Ising model on the fcc lattice of corners and face centres, with J₁, J₁′ and h

The infinite fcc lattice of corners and face centres consists of the integer points (x, y, z) with no odd coordinate (type A) or two (type B), with metric R² = x² + y² + z². Each site has a spin σ = ±1, and H = Σ J σᵢσⱼ − Σ h σᵢ, counting each pair once, with couplings labelled by symmetry class.

class | R² | example | pairs per site
1 | 2 | (0,0,0) to (1,1,0), A–B | 3
1′ | 2 | (1,1,0) to (1,0,1), B–B | 3

Bound the ground-state energy per site, E₀, for (J₁, J₁′, h) = (−4, 4, 1), (1, 1, 3) and (−6, 1, 1).

With spatial averages M = ⟨σ⟩ and C = ⟨σᵢσⱼ⟩, the energy per site is E = 3J₁C₁ + 3J₁′C₁′ − (1/4)hM_A − (3/4)hM_B. An inequality that holds in every state of a small cluster can be averaged over all the cluster's symmetry images. That makes it a linear constraint on these moments in any configuration, periodic or not. Below, a, b, c, … are the values on a cluster's sites, in order, and brackets give the classes of their pairs. Each step adds a constraint that the last optimum violates, and minimizes E again. The steps were picked from a wider search, with the final certificate known.

For (−4, 4, 1), E = −(1/4)M_A − (3/4)M_B − 12C₁ + 12C₁′. Term by term, E ≥ −25 at the moments (M_A, M_B, C₁, C₁′) = (1, 1, 1, −1).
On the pair a (1,1,0), b (1,0,1) [types BB; in class 1′], L₁ = ⟨(1−a)(1−b)⟩ = 1 − 2M_B + C₁′ ≥ 0. It was −2 at the last optimum; now linear programming gives E ≥ −97/4 at (1, 0, 1, −1).
On (0,0,0), (1,1,0) [types AB; in class 1], L₂ = ⟨(1−a)(1+b)⟩ = 1 − M_A + M_B − C₁ ≥ 0. It was −1; now E ≥ −24 at (0, 0, 1, −1).
On the equilateral triangle a (0,0,0), b (1,1,0), c (1,0,1) [types ABB; ab, ac in class 1; bc in 1′], ⟨(b+c−a)²⟩ = 3 − 4C₁ + 2C₁′ ≥ 1, as the sum is odd, so L₃ = 1 − 2C₁ + C₁′ ≥ 0. It was −2; now E ≥ −49/4 at (1, 0, 0, −1).
On (1,1,0), (1,0,1), (0,1,1) [types BBB; all pairs in class 1′], (a+b+c)² ≥ 1 gives L₄ = 1 + 3C₁′ ≥ 0. It was −2; now E ≥ −17/2 at (1, 1/3, 1/3, −1/3).
The certificate is E + 17/2 = (3/8)L₁ + 6L₃ + (15/8)L₄ + (1/4)(1 − M_A), in which no term is negative. From above, a search of periodic cells suggests σ = −1 only at (1,0,1), with periods (2,0,0), (0,2,0), (0,0,2) (4-site cell). Per cell 4 of 12 and 8 of 12 pairs are antiparallel, which matches the optimum, so E₀ = −17/2.
Relative to the ordering energy (a uniformly random configuration’s energy minus this one’s), 17/2, the gap went 194%, 185%, 182%, 44%, 0, and dropping one constraint reopens it to 5.9% (L₁), 92% (L₃) or 44% (L₄). For general couplings the multipliers are 3h/8 on L₁, −3J₁/2 on L₃, (4J₁ + 8J₁′ − h)/8 on L₄ and h/4 on (1 − M_A). Varying h alone, the proof holds for 0 ≤ h ≤ 16. Above 16 the structure is beaten by σ = +1 everywhere, with moments (1, 1, 1, 1).

For (1, 1, 3), E = −(3/4)M_A − (9/4)M_B + 3C₁ + 3C₁′. With L₁ to L₄, E ≥ −11/2 at (1, 1/3, −1, −1/3).
On the sites of L₂, L₅ = ⟨(1−a)(1−b)⟩ = 1 − M_A − M_B + C₁ ≥ 0. It was −4/3; now E ≥ −9/2 at (−1/3, 1/3, −1, −1/3).
On the sites of L₃, (a+b+c)² ≥ 1 gives L₆ = 1 + 2C₁ + C₁′ ≥ 0. It was −4/3; now E ≥ −3 at (1/3, 1/3, −1/3, −1/3).
On the regular tetrahedron a (0,0,0), b (1,1,0), c (1,0,1), d (0,1,1) [types ABBB; ab, ac, ad in 1; bc, bd, cd in 1′], ⟨(a+b+c+d−1)²⟩ = 5 − 2M_A − 6M_B + 6C₁ + 6C₁′ ≥ 1, so L₇ = 2 − M_A − 3M_B + 3C₁ + 3C₁′ ≥ 0. It was −4/3; now E ≥ −2 at (1, −1/3, −1/3, −1/3).
The certificate is E + 2 = (1/8)L₄ + (3/8)L₆ + (3/4)L₇. Take σ = −1 only where y ≡ 0 mod 2 (4-site cell). Per cell 8 of 12 and 8 of 12 pairs are antiparallel, and the moments are (−1, 1/3, −1/3, −1/3), so E₀ = −2.
Relative to the ordering energy, 2, the gap went 175%, 125%, 50%, 0, and dropping one constraint reopens it to 13% (L₄), 25% (L₆) or 50% (L₇).

For (−6, 1, 1), E = −(1/4)M_A − (3/4)M_B − 18C₁ + 3C₁′. With L₁ to L₇, E ≥ −16 at (1, 1, 1, 1).
The certificate is E + 16 = (3/8)L₁ + (21/8)L₃ + (1/4)(1 − M_A) + (51/4)(1 − C₁). Take σ = +1 everywhere. Per cell 0 of 12 and 0 of 12 pairs are antiparallel, which matches the optimum, so E₀ = −16.
Relative to the ordering energy, 16, dropping one constraint reopens the gap to 21% (L₃). Dropping just L₁ costs nothing. As M_B = 1 − (1/2)L₁ + (1/2)L₃ − (1 − C₁), and M_B ≤ 1 always, any configuration within ε of E₀ has 1 − (4/3)ε ≤ M_B ≤ 1.

The searches whose results were kept took under 0.01 s, with candidate clusters and inequalities already listed.